Extended Bose–Hubbard model on the Cairo pentagonal lattice at filling 1

Each site of the infinite Cairo pentagonal lattice holds any number of bosons, n = b†b. An A site (1/3 of all) has 4 AB bonds, and a B site has 2 AB bonds and 1 BB bond.
H = −Σ_AB K_ij − 2 Σ_BB K_ij + 12 Σ_AB n_i n_j + 24 Σ_BB n_i n_j + Σ u_i, with K_ij = b_i†b_j + h.c. and u = 20n(n − 1).
Bound e, the lowest energy per site at mean density ⟨n⟩ = 1.

Bounds and percentage ranges are rounded outwards (lower ends down, upper ends up). Gaps and other percentages come from the printed numbers.

Anderson's bound writes H as a sum of overlapping cluster Hamiltonians h, each at least its lowest level. A chemical potential handles the density: replacing u by v = u − 40n shifts e by −40. Each h conserves N = Σ n, so small N can be diagonalized (levels at or near the minimum are rounded down, to certified floors). For the tail of large N, h is bounded by a sum of one-site floors, since ±K_ij ≤ n_i + n_j, and n_i n_j ≥ 0.
An AB bond, from A to B, has h = −K₁₂ + 12n₁n₂ + ¼v₁ + ¼v₂. On |0, 2⟩, |1, 1⟩, |2, 0⟩ it is [−10, −√2, 0; −√2, −8, −√2; 0, −√2, −10]. For N = 0…5 the lowest levels are 0, −11, −11.2361, −1, 19.255, 49.36. For whole n the floor is 5n² − 16n ≥ 9n − 30 on A and 5n² − 16n ≥ 9n − 30 on B, so h ≥ 9N − 60, which is at least −6 from N = 6 on.
A BB bond has h = −2K₁₂ + 24n₁n₂ + ½(v₁ + v₂). On |1, 1⟩, |2, 0⟩ (symmetrized) it is [−16, −4; −4, −20]. For N = 0…5 the lowest levels are 0, −22, −22.4722, −2, 38.511, 98.72. For whole n the floor is 10n² − 32n ≥ 20n − 66 on each end, so h ≥ 20N − 132, which is at least −12 from N = 6 on.
So e ≥ 40 + 4/3 × (−11.2361) + 1/3 × (−22.4722) ≥ 17.527.

Trial states bound e from above. The best Gutzwiller product of one-site states that was found has n = 1. On-site energy 0, neighbours' interaction 24 and hopping 0 give e ≤ 24.000. Products of clusters of 2 and 1 sites, holding all the BB bonds, give 23.686. Those of 3 sites, holding 1/4 of the AB bonds and all the BB bonds, give 23.638. A pair gas starts from n = 1 everywhere, with energy 24. Exciting a bond to (|2, 0⟩ + |0, 2⟩)/√2 costs Δ = 28 and 16, with matrix element τ = 2 and 4 on AB and BB bonds. Let ψ be the square root of a distribution that excites disjoint bonds with weight y² each, y = 0.068 and 0.23. As ψ ≥ 0 and no off-diagonal element of H is positive, other hops can be dropped, and a bond that is excited with probability w adds at most w(Δ − 2τ/y). The monomer–dimer recursion gives w ≥ 0.004299 and 0.04938. With 4/3 and 1/3 bonds per site that adds at most −0.485, so e ≤ 23.515.

In the table, a cluster's bonds first have equal weights within a class, each with its share of its ends. Then each u, n, K_ij and n_i n_j gets its own weight. The chemical potential is optimized for every entry. Sectors up to the listed N (lower for a row's smaller clusters) are certified one by one, on symmetric states, which hold the lowest level by Perron–Frobenius. A star is all the bonds at one site. A double star is a bond and every bond that touches it. An asterisk means that the tail's floor is reached, so a higher N could do better. Gaps from the reweighted bounds to 23.515 are relative to T = 0.910, the size of the retained hopping energy in the pair gas.
clusters | sites | N ≤ | states in the largest sector | e ≥ (equal) | e ≥ (reweighted) | gap | seconds
bonds | 2, 2 | 24 | 25 | 17.527 | 17.527 | 658% | 0.2
stars | 5, 4 | 23 | 1123 | 19.693 | 19.784 | 410% | 2
pentagons | 5 | 23 | 8814 | 22.588 | 22.824 | 76% | 6
double stars | 7, 6 | 21 | 69146 | 19.457* | 19.776* | 411% | 37

Once averaged over the lattice's symmetries, a state has the same ⟨n⟩, ⟨u⟩ and ⟨K⟩ throughout each class, and reweighting exploits that. The optimum of the equally weighted pentagons has these uncertified averages:
part | averages | its best share of the class's u or K
α: 2 A sites of degree 2 | ⟨n⟩ = 0.99, ⟨u⟩ = 4.43 | 1.00
β: 2 B sites of degree 2 | ⟨n⟩ = 1.00, ⟨u⟩ = 8.10 | 0.87
γ: 1 B site of degree 2 | ⟨n⟩ = 1.02, ⟨u⟩ = 6.30 | 0.13
2 AB bonds α–β | ⟨K⟩ = 0.77 | 0.91
2 AB bonds α–γ | ⟨K⟩ = 1.32 | 0.09
1 BB bond β–β | ⟨K⟩ = 1.60 | 1.00
After reweighting, ⟨u⟩ = 4.55 on A sites, ⟨u⟩ = 5.54 on B sites, ⟨K⟩ = 1.11 on AB bonds and ⟨K⟩ = 1.23 on BB bonds. Leaving the weights of n, of u or of the bonds unoptimized gives 22.793, 22.720 or 22.615. With all weights free, also making equivalent sites agree on every P(n) up to n = 4 gives 22.841. At the reweighted optimum (22.824) the 5-site cluster has N = 5. Thus 22.841 ≤ e ≤ 23.515, and the Gutzwiller bound is too high by 53% to 128% of T.

With the hopping scaled by s, using reweighted stars:
s | e ≥ | Gutzwiller e ≤ | its largest |⟨b⟩|
1/4 | 19.986 | 24.000 | 0
1/2 | 19.947 | 24.000 | 0
3/4 | 19.880 | 24.000 | 0
5/4 | 19.658 | 24.000 | 0
3/2 | 19.501 | 24.000 | 0
2 | 19.076 | 23.866 | 0.47
As e is concave in s, the true hopping energy at s = 1 is at least (19.076 − 23.515)/1 = −4.439.